Is there a gap in a qutrit chain with the move 01 ↔ 02?

Each site of an infinite chain has the states |0⟩, |1⟩, |2⟩, and H = Σhᵢ, where hᵢ acts on 2 consecutive sites as P₁ + (1/2)P₂, with orthogonal projectors on
P₁: 3|01⟩ − |02⟩
P₂: |20⟩
Bound Δ, the infimum of the positive spectrum over all finite defects and domain walls between zero-energy states.

All bounds are rounded outwards (lower ones down, upper ones up). The percentage width comes from the printed bounds.

The moves conserve the count N(1) + N(2). Up to period 3, the repeating patterns on which no term acts are 0, 1, 2, 12, 112 and 122.

Upper bounds. H maps a finite defect in such patterns only to other shapes and positions of it, and any positive level among these is at least Δ. A search of thousands of defects for low levels gave these examples:
- …000 111… and …000 2 111… form a closed class, which stays in place. On it 10H = [[9,−3], [−3,1]]. Here there is 1 zero mode, and the next level is 1.
- …222 000… cannot move. On it H = 1/2.
- …000 1 000… and …000 2 000… form a closed class, which stays in place. On it 10H = [[9,−3], [−3,6]]. Here the lowest level is (15 − 3√5)/20 ≤ 0.414590.

On 3 sites, h₁+h₂ splits the strings on which it acts into connected classes:
001 002 (and 3 more with this spectrum): [[9,−3], [−3,1]]/10, eigenvalues 0, 1
010 020: [[9,−3], [−3,6]]/10, characteristic polynomial 20x² − 30x + 9, eigenvalues (15 − 3√5)/20, (15 + 3√5)/20
120 (and 2 more with this spectrum): 1/2
201 202: [[14,−3], [−3,6]]/10, eigenvalues 1/2, 3/2

A short certificate, checked exactly, is M = {h₁,h₂} + ΣᵢΣ_P aᵢ(P) g(P) Pᵢ ≥ 0, where h = Σg(P) P:
projector | g | a₁, a₂ | g − Σa
P₁ | 1 | 0.59, 0.01 | 0.4
P₂ | 1/2 | 0.01, 0.09 | 0.4
The anticommutators have total weight 1 at distance 1, as in H², and farther terms commute and have products ≥ 0. So the translates of M add up to at most H² − 0.4H, and Δ ≥ 0.4. On each class of connected states on which a term acts, M is
001 002 (and 1 more with this spectrum): [[9,−3], [−3,1]]/1000, eigenvalues 0, 1/100
010 020: [[531,−327], [−327,204]]/1000, eigenvalues 0.00190, 0.733
011 021 (and 1 more with this spectrum): [[531,−177], [−177,59]]/1000, eigenvalues 0, 59/100
120 (and 1 more with this spectrum): 9/200
200: 1/200
201 202: [[914,−303], [−303,106]]/1000, eigenvalues 1/200, 203/200

Lower bounds. Let εₘ be the least nonzero level of m consecutive terms with open ends. Terms more than 1 apart commute, so their products are ≥ 0, and ‖h‖ ≤ 1. Squaring the block and adding its translates, as Knabe did, then gives Δ ≥ (mεₘ − 1)/(m − 1). Gosset and Mozgunov's weights j(m + 1 − j) on the terms give (ε₇ − 1/12) at m = 7. More flexibly, a semidefinite program makes Σᵢⱼhᵢhⱼ/(m − |i − j|) − γΣhᵢ/m + Y⊗1 − 1⊗Y ≥ 0 on the block, where Y acts on the excited states of m − 1 terms, within each class of strings that they connect. Over all translates Y cancels and only distant products are missing, so H² ≥ γH and Δ ≥ γ.
m | largest matrix | εₘ ≥ | in the class of | Knabe | Gosset–Mozgunov | unknowns in Y | γ | seconds
2 | 2 | 0.4145 | 010 | none | none | 2 | 0.414589 | 0.03
3 | 4 | 0.4145 | 0010 | 0.121 | 0.159 | – | not run | 0.01
4 | 4 | 0.4145 | 00010 | 0.219 | 0.255 | – | not run | 0.03
5 | 8 | 0.4145 | 000010 | 0.268 | 0.297 | – | not run | 0.07
6 | 8 | 0.4145 | 0000010 | 0.2974 | 0.318 | – | not run | 0.2
7 | 16 | 0.4145 | 00000010 | 0.316 | 0.331 | – | not run | 0.4

What mattered at m = 2. Each version of that inequality is limited by a worst block state (uncertified), whose products at distance 0, 1, … add up to about the best γ, in units of its energy. With Y = 0 it has 26, 74% of its energy on successive terms, whereas Y forces equal shares.
version | % of its energy in the leading parts of h | products by distance | γ
Y = 0 | P₂: 74, P₁: 26 | 0.628, −0.390 | 0.237
full | P₂: 87, P₁: 13 | 0.564, −0.149 | 0.414589

So 0.414589 ≤ Δ ≤ 0.414590, a width of under 0.001% of the upper bound.